Rydberg blockade on a 22-site patch of the honeycomb lattice, at detuning Δ = 1

22 atoms sit on a triangular grid of spacing 1 (dots are empty):
   1   .   .   2   3   .
 4   .   5   6   .   7   8
   9  10   .  11  12   .
13   .  14  15   .  16   .
  17  18   .  19  20   .
 .   .  21  22   .   .   .
A radius of 2.3 blockades 85 pairs. No such pair may be doubly excited. In units of half the Rabi frequency, H = −Σ σˣᵢ − Δk on the allowed configurations, where k counts excited atoms and Δ = 1. Bound the lowest energy E₀.

Bounds, including those on Hψ/ψ, ⟨k⟩ and the cliques' levels, are rounded outwards (lower ones down, upper ones up). Widths come from the printed bounds.

Keeping the blockade only inside the cliques {1,4,5,9,10}, {2,3,6,7,11,12}, {8,16}, {13,17}, {14,15,18,19,21,22}, {20} enlarges the space, which can only lower the energy. Each clique is then a superatom whose drive grows as √size, with lowest level −(1 + √(1 + 4×6))/2 = −3, −(1 + √(1 + 4×5))/2 > −2.792, −(1 + √(1 + 4×2))/2 = −2 and −(1 + √(1 + 4×1))/2 > −1.619, so E₀ ≥ −2×3 − 2.792 − 2×2 − 1.619 = −14.411.

Off-diagonal elements are ≤ 0, so E₀ ≥ min Hψ/ψ for any ψ > 0 (Barta). The N(k) configurations with k excitations leave at most F(k) atoms free to be excited. Take ψ = 0.67ᵏ. Then Hψ/ψ (last column) is lowest for an excited set that leaves the most free:
k | N | such a set | its free atoms | F | −k/0.67 − k − 0.67F ≥
0 | 1 | {} | {1…22} | 22 | −14.74
1 | 22 | {1} | {2,3,6,7,8,11…22} | 17 | −13.89
2 | 146 | {1,13} | {2,3,6,7,8,11,12,15,16,19,20,21,22} | 13 | −13.7
3 | 350 | {1,2,8} | {13,14,15,17…22} | 9 | −13.51
4 | 284 | {1,2,8,13} | {15,19,20,21,22} | 5 | −13.33
5 | 65 | {1,8,13,20,21} | {2,6} | 2 | −13.81
6 | 2 | {1,2,8,13,20,21} | {} | 0 | −14.96
So this ψ gives E₀ ≥ −14.96. From above, ψ = 0.6ᵏ weights the rows by N×0.36ᵏ ≈ 1, 7.92, 18.9, 16.3, 4.77, 0.393, 0.00435. The unrounded weights give ⟨k⟩ ≥ 2.347, so E₀ ≤ −(1 + 2/0.6)⟨k⟩ ≤ −10.17.

Now let ψ be any function of k. Barta gives E₀ ≥ −13.59 if every ratio r(k) = ψ(k+1)/ψ(k) has F(k)r(k) ≤ 13.59 − k − k/r(k−1). Rounding each down:
  r(0) = 13.59/22 → 0.617
  r(1) = (13.59 − 1 − 1/0.617)/17 → 0.645
  r(2) = (13.59 − 2 − 2/0.645)/13 → 0.653
  r(3) = (13.59 − 3 − 3/0.653)/9 → 0.666
  r(4) = (13.59 − 4 − 4/0.666)/5 → 0.716
  r(5) = (13.59 − 5 − 5/0.716)/2 → 0.803
and finally 13.59 − 6 − 6/0.803 ≈ 0.12 ≥ 0. This is a tridiagonal eigenproblem with squared off-diagonals (k+1)F(k) = 22, 34, 39, 36, 25, 12. Rayleigh's upper bound replaces F(k) by its mean (k+1)N(k+1)/N(k), giving 22, 2²×146/22 ≈ 26.5, 3²×350/146 ≈ 21.6, 4²×284/350 ≈ 13.0, 5²×65/284 ≈ 5.72, 6²×2/65 ≈ 1.11.

Barta's and Rayleigh's bounds, each optimized separately, with parameters counted after symmetry and widths relative to the 4.9373 that driving provably gains below −6:
  ψ(k), from the two tridiagonal eigenvalues (6 parameters): [−13.5840, −10.2723], 67%
  a factor per excited atom (22 parameters, 0.1 s): [−12.8448, −10.8428], 41%
  × a function of k (27 parameters, 0.1 s): [−12.0743, −10.8702], 24%
  × a factor per free atom (48 parameters, 0.5 s): [−11.2020, −10.9297], 5.5%
  eigenvector (all 870 configurations): [−10.9374, −10.9373]

Eigenvectors also give E₀ ≥ −10.2103 at Δ = 0.75 and −11.7663 at 1.25. By concavity in Δ, the ground state's ⟨k⟩ lies between 4(10.9373 − 10.2103) = 2.908 and 4(11.7663 − 10.9373) = 3.316.